Whole electrons as constraints: silacyclopropenylidene (C₂H₂Si) as the C1–H1 bond stretches, (6e, 6o)

The model geometry is planar C2v, with these bond lengths in Å: C1–C2 1.35; each Si–C 1.83; C1–H1, C2–H2 1.09. Angle: H1–C1–C2 136°. From there C1–H1 is set to r = 1.09, 2.2, 2.7 and 3.5 Å, the pieces moving rigidly. At each point H is the Coulomb Hamiltonian of 6 electrons in the 6 active orbitals of a ¹A′ CASSCF/cc-pVDZ solution, with 11 inner orbitals (10 a′, 1 a″) kept full. This finite model is defined by its integrals in double precision, and its lower bounds say nothing about the continuum.

The active orbitals are rotated to diagonalize their Löwdin population on one side of the bond, A (C1, C2, Si and H2), assigned to A if that exceeds ½, and made natural within each side. At 3.5 Å, A has orbitals 1, 2, 3, 4 and 5 of these (Cs labels):
1 (a′): on Si; Si 3s 66%, Si 3p 31%
2 (a″): π(C–C, Si–C); C2 2p 45%, C1 2p 40%
3 (a′): mixed; C1 2p 62%, Si 3p 15%
4 (a″): π*(C1–C2, Si–C2); C2 2p 47%, Si 3p 28%
5 (a″): π*(Si–C1); Si 3p 47%, C1 2p 36%, non-valence 11%
6 (a′): H1 1s

E(r) is H's lowest singlet eigenvalue, in millihartree (mEh) from −365.803 hartree, and the stretching energy is E(3.5 Å) − E(1.09 Å). Do the density-matrix lower bounds share out fractions of an electron, and what does it buy to forbid that?

Energy bounds are rounded outwards (lower ones down, upper ones up). The gaps and percentages that follow come from the printed numbers.

⟨H⟩ is linear in the one- and two-electron density matrices (the moments), so its minimum under conditions that every state obeys is a lower bound, here certified in interval arithmetic. The minimizing moments are called the optimum. With annihilators a, occupations n = a†a and their total N, ⟨B†B⟩ ≥ 0 for any linear combination B of monomials aa (D), a†a† (Q) or a†a (G). For aaa (T1) or a†aa (T2), the three-electron terms cancel in ⟨B†B + BB†⟩ ≥ 0. The moments are spin-invariant, and obey the sum rules ⟨X(N − 6)⟩ = ⟨XS_z⟩ = 0 for X = 1 or a†a.

A count K, meaning a sum of occupations with integer coefficients, has integer eigenvalues, so ⟨(K − j)(K − j − 1)⟩ ≥ 0 for every whole j. This cut is linear in the moments. It says that if ⟨K⟩ has the fractional part f, then K's variance is at least f(1 − f), where G only asks for 0.

Full CI gives a numerically exact trial state Ψ, and a stretching energy of 160.047 mEh. Each lower bound below is followed by its gap to the trial energy, as a share of that. N_A counts the active electrons on A, and is listed by its mean and variance (rounded and uncertified).
r | E ≤ | N_A in Ψ | E ≥ by DQG | its N_A | E ≥ by DQG+T1+T2 | its N_A
1.09 Å | −0.161 | 5.109, 0.408 | −3.68 (2.2%) | 5.110, 0.402 | −0.187 (0.016%) | 5.109, 0.408
2.2 Å | 132.429 | 4.978, 0.142 | 128.01 (2.8%) | 4.979, 0.142 | 132.355 (0.046%) | 4.978, 0.142
2.7 Å | 153.004 | 4.985, 0.047 | 148.91 (2.6%) | 4.984, 0.048 | 152.955 (0.031%) | 4.985, 0.047
3.5 Å | 159.886 | 4.997, 0.005 | 156.28 (2.3%) | 4.997, 0.006 | 159.849 (0.023%) | 4.997, 0.005
At 3.5 Å neither optimum clearly breaks the cut for N_A, but other counts can still be too sharp.

At 3.5 Å, Ψ has the leading weights |221001⟩ 0.936, |201201⟩ 0.013, |021111⟩ 0.013, |021021⟩ 0.011 (digits are occupations), and the mean occupations 1.94, 1.94, 1.00, 0.06, 0.06, 1.00. The DQG optimum has 1.94, 1.93, 1.00, 0.07, 0.06, 1.00. A search over coefficients 0 and ±1 now adds, at first one at a time, cuts that are violated by over 0.001 (n with no arrow counts both spins). Each line describes the optimum under the cuts above it, only the first few are shown, and a sum marked ≈ was taken before rounding. From DQG, each line's cut is the best of up to six tried.

From DQG, where E ≥ 156.28:
K = n₃ + n₆ − n₂↓ has the mean 1.0332 and the variance 0.0240, below 0.0332×0.9668 = 0.0321 (in Ψ, 1.0296 and 0.0289). Imposing ⟨(K − 1)(K − 2)⟩ ≥ 0 gives E ≥ 156.37, with 2.5% of the gap closed.
K = n₁↓ + n₂↓ + n₆↓ − n₁↑ − n₂↑ has the mean 0.5016 and the variance 0.2450, below 0.5016×0.4984 = 0.2500 (in Ψ, 0.5013 and 0.2516). Imposing ⟨K(K − 1)⟩ ≥ 0 gives E ≥ 156.38, with 2.8% of the gap closed so far.
K = n₂↑ + n₃↓ + n₆↓ − n₂↓ − n₃↑ has the mean 0.5016 and the variance 0.2460, below 0.5016×0.4984 = 0.2500 (in Ψ, 0.5013 and 0.2684). Imposing ⟨K(K − 1)⟩ ≥ 0 gives E ≥ 156.39, with 3.1% of the gap closed so far.

At 2.2 Å, the orbitals are 1 [on Si, a′], 2 [π(C–C, Si–C), a″], 3 [on C1, a′], 4 [π*(C1–C2, Si–C1), a″], 5 [π*(Si–C2), a″] and 6 [H1 1s, a′], with the first 5 on A. Ψ has the leading weights |221001⟩ 0.806, |220002⟩ 0.077, |222000⟩ 0.057, |021021⟩ 0.020, and the mean occupations 1.94, 1.94, 0.98, 0.06, 0.06, 1.02. The DQG optimum has 1.94, 1.93, 0.98, 0.07, 0.06, 1.02.

From DQG, where E ≥ 128.01:
K = n₃ + n₄↓ + n₆ has the mean 2.0336 and the variance 0.0232, below 0.0336×0.9664 = 0.0325 (in Ψ, 2.0296 and 0.0289). Imposing ⟨(K − 2)(K − 3)⟩ ≥ 0 gives E ≥ 128.19, with 4.1% of the gap closed.
K = n₁↑ + n₃↑ + n₆↑ has the mean 1.9677 and the variance 0.0299, below 0.9677×0.0323 = 0.0313 (in Ψ, 1.9711 and 0.0306). Imposing ⟨(K − 1)(K − 2)⟩ ≥ 0 gains next to nothing.

The lower bounds after up to 19 such cuts each (at most 12 a round), with the share of each gap that the cut for N_A alone closes, and that all of them close (– if the search found none violated by over 0.001 at the start, or there was no gap):
r | DQG and cuts | N_A alone | all cuts | DQG+T1+T2 and cuts | N_A alone | all cuts
1.09 Å | −3.48 (2.1%) | – | 5.7% | −0.187 (0.016%) | – | –
2.2 Å | 128.19 (2.6%) | – | 4.1% | 132.355 (0.046%) | – | –
2.7 Å | 149.07 (2.5%) | – | 3.9% | 152.955 (0.031%) | – | –
3.5 Å | 156.41 (2.2%) | – | 3.6% | 159.849 (0.023%) | – | –

At 3.5 Å, DQG with cuts (4.7 s, the whole search included) is still looser than DQG+T1+T2 without (1.1 s). In this orbital space the stretching energy is at least 156.28 − (−0.161) = 156.441 mEh by DQG, and at least 159.849 − (−0.161) = 160.01 by DQG+T1+T2.